Critical couplings of the tail 1/r⁶ + 4/r⁹ outside a hard core in two dimensions, from Birman–Schwinger traces

In the continuum in two dimensions, H = −∇² − g v(r) (ħ = 1, mass ½), with v(r) = 1/r⁶ + 4/r⁹ outside a hard core at r = 1, where the wavefunction vanishes. Bound states with |m| = 1 appear at couplings g₁ < g₂ < …. Bound the first two from the sums Tₙ = Σⱼ gⱼ⁻ⁿ, then repeat for |m| = 2 and for |m| = 3.

Bounds are rounded outwards (lower ones down, upper ones up). Percentages come from the printed numbers.

At zero energy the decaying radial function is f/r, with f″ − f′/r = −g v f and f(∞) = 1. It fits the core when the Jost function D(g) = f(1) vanishes. In f = Σ(−g)ⁿfₙ, with f₀ = 1, the step from v fₙ to fₙ₊₁ turns r^(−p) into r^(2−p)/((p − 2)p). With D = Σ(−g)ⁿdₙ:

v f₀ = 1/r⁶ + 4/r⁹
f₁ = 1/(24r⁴) + 4/(63r⁷)
d₁ = 1/24 + 4/63 = 53/504 ≈ 0.1051587
v f₁ = 1/(24r¹⁰) + 29/(126r¹³) + 16/(63r¹⁶)
f₂ = 1/(1920r⁸) + 29/(18018r¹¹) + 1/(882r¹⁴)
d₂ = 1/1920 + 29/18018 + 1/882 = 131741/40360320 ≈ 0.003264122
d₃ ≈ 0.00004800420, d₄ ≈ 4.109450×10⁻⁷, d₅ ≈ 2.300202×10⁻⁹, d₆ ≈ 9.073185×10⁻¹²

Decimals are shown rounded, and later steps use unrounded values. D is the determinant Π(1 − g/gⱼ) of a positive kernel, so T₁ = d₁, T₂ = d₁T₁ − 2d₂, and so on by Newton's identities:

T₂ = 2809/254016 − 131741/20180160 = 58769/12972960 ≈ 0.004530115
T₃ = 3114757/6538371840 − 6982273/20341601280 + 1909022981/13255943500800 = 884761/3192436800 ≈ 0.0002771428
T₄ ≈ 0.00002914399 − 0.00001478685 + 5.048061×10⁻⁶ − 1.643780×10⁻⁶ ≈ 0.00001776142
T₅ ≈ 1.148892×10⁻⁶, T₆ ≈ 7.447040×10⁻⁸

Positivity means Tₙ^(−1/n) < g₁ < Tₙ₋₁/Tₙ. By Bonferroni's inequalities, the first zero of D cut off at order n is a lower bound for odd n and an upper one for even n. A validated node count gives 15.417619 < g₁ < 15.417620, and brackets give each printed bound's relative error, from the middle of that interval.

n | Tₙ^(−1/n) | Tₙ₋₁/Tₙ | zero at order n
1 | 9.5 (38%) | none | 9.5 (38%)
2 | 14.85 (3.7%) | 23.3 (51%) | none
3 | 15.337 (0.52%) | 16.35 (6.0%) | 14.87 (3.6%)
4 | 15.403 (0.095%) | 15.61 (1.2%) | 15.476 (0.38%)
5 | 15.4150 (0.017%) | 15.460 (0.27%) | 15.4141 (0.023%)
6 | 15.41710 (0.0034%) | 15.4275 (0.064%) | 15.41778 (0.0010%)

Four traces also define a 2×2 Ritz problem, (T₁ − gT₂)(T₃ − gT₄) = (T₂ − gT₃)², or g² − 167.6039g + 2360.178 = 0. Its roots G₁ ≈ 15.5188 and G₂ ≈ 152.09 give g₁ ≤ 15.52, 1.9 times closer than T₃/T₄, and g₂ ≤ 152.1. Taking G₂⁻⁴ ≈ 1.87×10⁻⁹ out of T₄ raises that trace's bound from 15.40389 to g₁ ≥ 15.40430, which removes 3.0% of its error. Taking G₁⁻² ≈ 0.0041523 out of T₂ gives g₂ ≥ 51.4, which is 19% below the node count's g₂ ≈ 63.745.

For |m| = 2, the divisor is (p − 2)(p + 2):
v f₀ = 1/r⁶ + 4/r⁹
f₁ = 1/(32r⁴) + 4/(77r⁷)
d₁ = 1/32 + 4/77 = 205/2464 ≈ 0.08319805
v f₁ = 1/(32r¹⁰) + 109/(616r¹³) + 16/(77r¹⁶)
f₂ = 1/(3072r⁸) + 109/(101640r¹¹) + 4/(4851r¹⁴)
d₂ = 1/3072 + 109/101640 + 4/4851 = 607207/273208320 ≈ 0.002222506
d₃ ≈ 0.00002922414, d₄ ≈ 2.286888×10⁻⁷
T₂ = 42025/6071296 − 607207/136604160 = 96673/39029760 ≈ 0.002476905
T₃ ≈ 0.0002060737 − 0.0001849081 + 0.00008767243 ≈ 0.0001088380
T₄ ≈ 9.055106×10⁻⁶ − 5.504935×10⁻⁶ + 2.431392×10⁻⁶ − 9.147551×10⁻⁷ ≈ 5.066808×10⁻⁶
Then g² − 215.7706g + 4146.027 = 0, so 21.078 ≤ g₁ ≤ 21.33 and, from T₂, 60.0 ≤ g₂ ≤ 195.

For |m| = 3, the divisor is (p − 2)(p + 4):
v f₀ = 1/r⁶ + 4/r⁹
f₁ = 1/(40r⁴) + 4/(91r⁷)
d₁ = 1/40 + 4/91 = 251/3640 ≈ 0.06895604
v f₁ = 1/(40r¹⁰) + 131/(910r¹³) + 16/(91r¹⁶)
f₂ = 1/(4480r⁸) + 131/(170170r¹¹) + 2/(3185r¹⁴)
d₂ = 1/4480 + 131/170170 + 2/3185 = 123577/76236160 ≈ 0.001620976
v f₂ = 1/(4480r¹⁴) + 4527/(2722720r¹⁷) + 2208/(595595r²⁰) + 8/(3185r²³)
f₃ = 1/(967680r¹²) + 503/(95295200r¹⁵) + 46/(5360355r¹⁸) + 8/(1805895r²¹)
d₃ = 1/967680 + 503/95295200 + 46/5360355 + 8/1805895 ≈ 0.00001932319
d₄ ≈ 1.395773×10⁻⁷
T₂ = 63001/13249600 − 123577/38118080 = 267763/176976800 ≈ 0.001512984
T₃ = 67208513/644195552000 − 31017827/277499622400 + 33410497/576345369600 ≈ 0.00005052284
T₄ ≈ 3.4838549×10⁻⁶ − 2.4525104×10⁻⁶ + 1.3324509×10⁻⁶ − 5.583091×10⁻⁷ ≈ 1.805486×10⁻⁶
Then g² − 268.3147g + 6670.246 = 0, so 27.281 ≤ g₁ ≤ 27.73 and, from T₂, 68.6 ≤ g₂ ≤ 241.

In these two cases node counts give g₁ ≈ 21.110 and 27.344, and g₂ ≈ 76.383 and 89.350, so g₂/g₁ goes from 4.13 to 3.62 and 3.27. Bargmann's 1/T₁ now falls short of g₁ by 43% and 47%, and T₂^(−1/2) by 4.8% and 6.0%. Since 27.73 < 51.4, the first |m| = 3 level binds before the second |m| = 1 level.